Ground state of 6 particles with the Yukawa repulsion exp(−r)/r on a ring torus

6 identical classical particles lie on the torus (ρ − 1.5)² + z² = 1 (ρ is the distance from the z axis). Each of the 15 pairs adds v = exp(−r)/r, with r the straight-line distance. Enclose the lowest energy E₀ over all configurations.

Bounds are rounded outwards (lower ones down, upper ones up). Gaps come from the printed bounds.

The tangent in r² at r = 3.87 gives v ≥ 0.018513 − 0.00087629r² (rounded outwards). All points lie in a ball of squared radius 6.25, so Σ_pairs r² ≤ 225, and E₀ ≥ 0.080. A regular 6-gon at ρ = 2.5 has the distances 2.5, 4.33, 5. Unrounded, they give v = 0.03283, 0.003041, 0.001348, so E₀ ≤ 0.2193.

The best of 600 numerical descents (point group D3d), with its particles grouped by place on the meridian, and with distances and energies from the unrounded positions:
particles | ρ | z | azimuths φ (°) | nearest r | Σv within
3 | 2.271 | 0.637 | 0 120 240 | 2.604 | 0.0149334
3 | 2.271 | −0.637 | 60 180 300 | 2.604 | 0.0149334
Pairs between rows add 0.1761841. The total, verified and rounded up, gives E₀ ≤ 0.206051.

Let K(x, x′) = Σ_m K_m(s, s′) cos m(φ − φ′), s being the place on the meridian. If each K_m is a positive semidefinite form in a few functions of s, then Σ_ij K, with i = j included, is a sum of squares. Subtracting it and sharing the one-body terms among the pairs gives E₀ ≥ 15 min [v − 2K(x, x′) + W(x) + W(x′)] with W = −K(x, x)/5. With functions adapted to the trial configuration above, a semidefinite program picks K at sampled positions, and the minimum is then bounded rigorously on small cells that cover all positions. Its dual, the relaxed optimum, is a pair distribution that no configuration need have. The table gives its (uncertified) particle count and mean z in zones cut midway between the rows above, omitting zones with under 0.01 and merging neighbours whose means nearly coincide. Gaps are relative to 6a|v′(a)| = 0.617, with a = 2.60 the median nearest distance.
functions for m = 0, 1, … | relaxed optimum | lower bound | gap | seconds
3 1 | 6 at 0.03 | 0.080 | 20% | 4.2
4 2 1 | 6 at −0.01 | 0.1536 | 8.5% | 4.3
5 3 2 1 1 | 3 at 0.63, 3 at −0.63 | 0.206002 | 0.0079% | 5.5

Most of the best kernel's gap of 4.9×10⁻⁵ is lost in passing from sampled positions to whole cells.

In all, 0.206002 ≤ E₀ ≤ 0.206051, a gap of 0.0079% against the tangent's 20%.